Density-matrix bounds for cyanophosphaethyne (PCCN) as C1–C2–N bends, (4e, 4o)

The model geometry is linear, with these bond lengths in Å: C1–P 1.55; C1–C2 1.37; C2–N 1.17. From there the angle C1–C2–N is set to θ = 90°, 105°, 120°, 135°, 150°, 165° and 180°, the two arms turning rigidly. At each point H is the Coulomb Hamiltonian of 4 electrons in the 4 natural orbitals of a ¹A′ CASSCF/cc-pVDZ solution, with 15 inner orbitals (14 a′, 1 a″) kept full. This finite model is defined by its integrals in double precision, and its lower bounds say nothing about the continuum.

Orbitals at 165° (Cs labels; main atomic weights):
1 (a″): π(C1–C2, C2–N); C2 2p 42%, N 2p 30%
2 (a″): π(C1–P); P 3p 41%, C1 2p 30%
3 (a″): π*(C1–P, C2–N); P 3p 42%, C1 2p 25%, N 2p 22%
4 (a″): π*(C–P, C–C, C–N); C2 2p 42%, N 2p 25%, C1 2p 24%

E(θ) is H's lowest singlet eigenvalue, in millihartree (mEh) from −470.858 hartree. The correlation energy will mean its depth below the restricted Hartree–Fock solution of H that is reached from Φ, the closed-shell determinant of these orbitals with most weight in that state. How do the lower bounds hold up along this path, and do MP2 or coupled cluster fall below them?

Energy bounds are rounded outwards (lower ones down, upper ones up), and MP2, CCSD and CCSD(T) energies towards E. The bounds' gaps, and the percentages that follow, come from the printed numbers, and are rounded up where marked ≤.

⟨H⟩ is linear in the one- and two-electron density matrices (the moments), so its minimum under conditions that every state obeys is a lower bound, here certified in interval arithmetic. The minimizing moments are called the optimum. With annihilators a, occupations n = a†a and their total N, ⟨B†B⟩ ≥ 0 for any linear combination B of monomials aa (D), a†a† (Q) or a†a (G). For aaa (T1) or a†aa (T2), the three-electron terms cancel in ⟨B†B + BB†⟩ ≥ 0. The moments are spin-invariant, and obey the sum rules ⟨X(N − 4)⟩ = ⟨XS_z⟩ = 0 for X = 1 or a†a.

Full CI gives the trial state Ψ (¹A′), which is numerically exact, so the gaps below are the lower bounds' own slack.
θ | natural occupations | weight of Φ | correlation energy | E ≤
90° | 1.95 1.90 0.11 0.04 | 0.93 | 51.8 | 53.242
105° | 1.95 1.90 0.11 0.05 | 0.93 | 52.7 | 26.560
120° | 1.95 1.90 0.11 0.05 | 0.92 | 54.1 | −2.155
135° | 1.94 1.89 0.11 0.05 | 0.92 | 55.1 | −26.693
150° | 1.94 1.89 0.11 0.05 | 0.92 | 55.6 | −44.761
165° | 1.94 1.89 0.11 0.05 | 0.92 | 55.8 | −55.760
180° | 1.94 1.89 0.12 0.05 | 0.92 | 55.9 | −59.463

Lower bounds, with each gap as a share of the correlation energy:
θ | DQ | DQG | DQG+T1 | DQG+T1+T2
90° | 34.76 (36%) | 52.113 (2.2%) | 53.229 (0.025%) | 53.241 (≤ 0.0020%)
105° | 4.6 (42%) | 25.218 (2.5%) | 26.543 (0.032%) | 26.559 (≤ 0.0019%)
120° | −26.6 (45%) | −3.612 (2.7%) | −2.176 (0.039%) | −2.156 (≤ 0.0019%)
135° | −52.9 (48%) | −28.207 (2.7%) | −26.718 (0.045%) | −26.694 (≤ 0.0019%)
150° | −72.1 (49%) | −46.308 (2.8%) | −44.788 (0.049%) | −44.762 (≤ 0.0018%)
165° | −83.8 (50%) | −57.328 (2.8%) | −55.788 (0.050%) | −55.761 (≤ 0.0018%)
180° | −87.7 (51%) | −61.038 (2.8%) | −59.492 (0.052%) | −59.464 (≤ 0.0018%)
mean seconds | 0.03 | 0.04 | 0.06 | 0.1

Next is the DQG optimum, uncertified. An eigenvalue is the least value of a condition's mean square over B with coefficients of norm 1 (– if above −10⁻⁵).
θ | DQG gap | largest difference from Ψ's occupations | T1 eigenvalue | T2 eigenvalue | gap closed by T1
90° | 1.129 | 0.0031 | −0.0054 | −0.0089 | 99%
105° | 1.342 | 0.0038 | −0.0058 | −0.0099 | 99%
120° | 1.457 | 0.0042 | −0.0060 | −0.010 | 99%
135° | 1.514 | 0.0045 | −0.0062 | −0.011 | 98%
150° | 1.547 | 0.0046 | −0.0063 | −0.011 | 98%
165° | 1.568 | 0.0047 | −0.0063 | −0.011 | 98%
180° | 1.575 | 0.0047 | −0.0063 | −0.011 | 98%

At 90°, Ψ has the leading weights |2200⟩ 0.926, |2020⟩ 0.038, |1111⟩ 0.015 (digits are occupations of that point's natural orbitals, in order). The DQG optimum violates T1, for example on orbitals 1 [π(C1–C2, C2–N)], 2 [π(C1–P)] and 4 [π*(C1–C2, C2–N)]. Take B₁ = a₄↑a₂↑a₁↓ and B₂ = a₄↓a₂↑a₁↑ (braces are anticommutators).
rounded mean of | Ψ | DQG
{B₁†, B₁} = n₁↓n₂↑n₄↑ + (1−n₁↓)(1−n₂↑)(1−n₄↑) = 1 − n₁↓ − n₂↑ − n₄↑ + n₁↓n₂↑ + n₁↓n₄↑ + n₂↑n₄↑ | 0.0061 | 0.0013
{B₂†, B₂} = n₁↑n₂↑n₄↓ + (1−n₁↑)(1−n₂↑)(1−n₄↓) | 0.0008 | 0.0003
{B₁†, B₂} = [n₂↑ + (1−n₂↑)]a†₁↓a†₄↑a₄↓a₁↑ = a†₁↓a†₄↑a₄↓a₁↑ | 0.0020 | 0.0031
In the last column the cross term's size exceeds the Cauchy–Schwarz limit √(0.0013×0.0003) = 0.0006. For B = B₁ − B₂, ⟨B†B + BB†⟩ = 0.0013 + 0.0003 − 2×0.0031 = −0.0046, against 0.0029 in Ψ. Alone, this 2×2 block gives E ≥ 52.420, closing 27% of the gap.

At 165°, Ψ has the leading weights |2200⟩ 0.918, |2020⟩ 0.035, |1111⟩ 0.026. The DQG optimum violates T1, for example on orbitals 1 [π(C1–C2, C2–N)], 2 [π(C1–P)] and 4 [π*(C–P, C–C, C–N)]. Take B₁ = a₄↑a₂↑a₁↓ and B₂ = a₄↓a₂↑a₁↑.
rounded mean of | Ψ | DQG
{B₁†, B₁} = n₁↓n₂↑n₄↑ + (1−n₁↓)(1−n₂↑)(1−n₄↑) = 1 − n₁↓ − n₂↑ − n₄↑ + n₁↓n₂↑ + n₁↓n₄↑ + n₂↑n₄↑ | 0.0084 | 0.0025
{B₂†, B₂} = n₁↑n₂↑n₄↓ + (1−n₁↑)(1−n₂↑)(1−n₄↓) | 0.0015 | 0.0004
{B₁†, B₂} = [n₂↑ + (1−n₂↑)]a†₁↓a†₄↑a₄↓a₁↑ = a†₁↓a†₄↑a₄↓a₁↑ | 0.0034 | 0.0050
In the last column the cross term's size exceeds the Cauchy–Schwarz limit √(0.0025×0.0004) = 0.0010. For B = B₁ − B₂, ⟨B†B + BB†⟩ = 0.0025 + 0.0004 − 2×0.0050 = −0.0071, against 0.0031 in Ψ. Alone, this 2×2 block gives E ≥ −56.738, closing 38% of the gap.

At 180°, where the DQG gap is largest in mEh, Ψ has the leading weights |2200⟩ 0.918, |2020⟩ 0.035, |1111⟩ 0.026. The DQG optimum violates T1, for example on orbitals 1 [π(C1–C2, C2–N)], 2 [π(C1–P)] and 4 [π*(C–P, C–C, C–N)]. Take B₁ = a₄↑a₂↑a₁↓ and B₂ = a₄↓a₂↑a₁↑.
rounded mean of | Ψ | DQG
{B₁†, B₁} = n₁↓n₂↑n₄↑ + (1−n₁↓)(1−n₂↑)(1−n₄↑) = 1 − n₁↓ − n₂↑ − n₄↑ + n₁↓n₂↑ + n₁↓n₄↑ + n₂↑n₄↑ | 0.0085 | 0.0025
{B₂†, B₂} = n₁↑n₂↑n₄↓ + (1−n₁↑)(1−n₂↑)(1−n₄↓) | 0.0016 | 0.0005
{B₁†, B₂} = [n₂↑ + (1−n₂↑)]a†₁↓a†₄↑a₄↓a₁↑ = a†₁↓a†₄↑a₄↓a₁↑ | 0.0035 | 0.0050
In the last column the cross term's size exceeds the Cauchy–Schwarz limit √(0.0025×0.0005) = 0.0011. For B = B₁ − B₂, ⟨B†B + BB†⟩ = 0.0025 + 0.0005 − 2×0.0050 = −0.0070, against 0.0031 in Ψ. Alone, this 2×2 block gives E ≥ −60.448, closing 37% of the gap.

MP2, CCSD (iterated from the CISD amplitudes) and CCSD(T) are floating-point values for the same H, on the restricted Hartree–Fock solution that Φ relaxes to.
θ | HOMO–LUMO gap (hartree) | MP2 | CCSD | CCSD(T)
90° | 0.48 | 76.7 | 53.338 | 53.257
105° | 0.48 | 50.3 | 26.666 | 26.579
120° | 0.47 | 22.3 | −2.043 | −2.135
135° | 0.47 | −1.7 | −26.581 | −26.673
150° | 0.46 | −19.6 | −44.649 | −44.741
165° | 0.46 | −30.5 | −55.650 | −55.741
180° | 0.46 | −34.2 | −59.354 | −59.445
All the values shown lie above the upper bounds, and so above E.

One point's lower bound and another's upper bound enclose E(90°) − E(180°), which the trial energies put at 112.705.
conditions | at least | at most | width over that
DQG | 52.113 − (−59.463) = 111.576 | 53.242 − (−61.038) = 114.28 | 2.4%
DQG+T1 | 53.229 − (−59.463) = 112.692 | 53.242 − (−59.492) = 112.734 | 0.037%
DQG+T1+T2 | 53.241 − (−59.463) = 112.704 | 53.242 − (−59.464) = 112.706 | 0.0018%
DQG proves that 180° is the lowest of these points in this orbital space, whereas DQ cannot rule out 150° or 165°.